A waveguide of width 5 with one bulge

x | 0 | 2 | 8 | 14 | 18 | 20
ceiling | 5 | 8 | 10 | 7 | 7 | 5
floor | 0 | 0 | 0 | 0 | 0 | 0

Two hard walls run straight between these heights, and level beyond them. Bound the eigenvalues λₙ of −∇² below the continuum.

Bounds are rounded outwards (lower ones down, upper ones up), and all levels with the potential V are rounded down. Gaps and percentages come from the printed numbers.

The continuum's edge is π²/25 = 0.3947842. A cross-section of width w costs at least V = π²/w², so the lowest level of −f″ + Vf is a lower bound. Trial states f(x) times the local transverse ground state instead see W = V + (π²(a² + ab + b²)/3 + (a − b)²/4)/w², where a and b are the floor's and ceiling's slopes. So every level of −f″ + Wf is an upper bound (Born–Huang).

x | w | a, b | Ww²
0 to 2 | 5 to 8 | 0, 3/2 | 7π²/4 + 9/16 = 17.83
2 to 8 | 8 to 10 | 0, 1/3 | 28π²/27 + 1/36 = 10.26
8 to 14 | 10 to 7 | 0, −1/2 | 13π²/12 + 1/16 = 10.75
14 to 18 | 7 | 0, 0 | π² = 9.870
18 to 20 | 7 to 5 | 0, −1 | 4π²/3 + 1/4 = 13.41

At the energy edge − κ², the solution that decays on the left starts with f′/f = κ. By Sturm, a level lies lower exactly if f has a node or ends with f′/f < −κ. In unit steps, integrate with each step's least V at κ = 0.5, and with its largest W at κ = 0.47. The integration carries unrounded values.

to x | w there | least V | f′/f | largest W | f′/f
1 | 13/2 | 0.234 | 0.395 | 0.713 | 0.664
2 | 8 | 0.154 | 0.290 | 0.422 | 0.554
3 | 25/3 | 0.142 | 0.223 | 0.160 | 0.347
4 | 26/3 | 0.131 | 0.171 | 0.148 | 0.238
5 | 9 | 0.122 | 0.126 | 0.137 | 0.161
6 | 28/3 | 0.113 | 0.084 | 0.127 | 0.097
7 | 29/3 | 0.106 | 0.041 | 0.118 | 0.036
8 | 10 | 0.099 | −0.006 | 0.110 | −0.028
9 | 19/2 | 0.099 | −0.053 | 0.119 | −0.086
10 | 9 | 0.109 | −0.094 | 0.133 | −0.140
11 | 17/2 | 0.122 | −0.129 | 0.149 | −0.192
12 | 8 | 0.137 | −0.158 | 0.168 | −0.246
13 | 15/2 | 0.154 | −0.177 | 0.191 | −0.302
14 | 7 | 0.175 | −0.177 | 0.219 | −0.367
15 | 7 | 0.201 | −0.147 | 0.201 | −0.533
16 | 7 | 0.201 | −0.107 | 0.201 | −1.073
17 | 7 | 0.201 | −0.058 | 0.201 | node
18 | 7 | 0.201 | −0.002 | 0.201 | –
19 | 6 | 0.201 | 0.053 | 0.372 | –
20 | 5 | 0.274 | 0.169 | 0.536 | –

The first ends above −0.5 with no node, so no level is below 0.1447. The second has a node, so λ₁ ≤ 0.1739. These and finer steps give these levels, where with V only the first is a bound:

step | levels with V | with W
1 | 0.1466, 0.2331, 0.3117, 0.394327 | 0.1713, 0.2709, 0.3727
1/4 | 0.1511, 0.2399, 0.3207 | 0.1654, 0.2628, 0.3593
1/32 | 0.1525, 0.2419, 0.3236 | 0.1638, 0.2606, 0.3557

Cutting off a lead 1.5 widths down with a Robin wall of coefficient κ leaves a tail that costs at least its threshold minus κ². So λₙ is at least the smaller of that and the cut region's n-th level, which finite elements bound by Lehmann–Goerisch. The same functions, with tails that decay at the rate κ, give upper bounds. Binding is the edge minus the upper bound.

n | κ | lower | upper | binding/edge | gap/binding
1 | 0.4838 | 0.160604 | 0.160605 | 59.3% | 0.00043%
2 | 0.3738 | 0.254977 | 0.254978 | 35.4% | 0.00072%
3 | 0.228 | 0.342750 | 0.342753 | 13.2% | 0.0058%

Neumann cuts at x = 0 and 20 leave level 4 at or above 0.4258, so exactly three levels lie below the edge. Of the binding energies of the first three, in steps of 1/32, V gives 103%, 109% and 137%, and W gives 99%, 96% and 75%.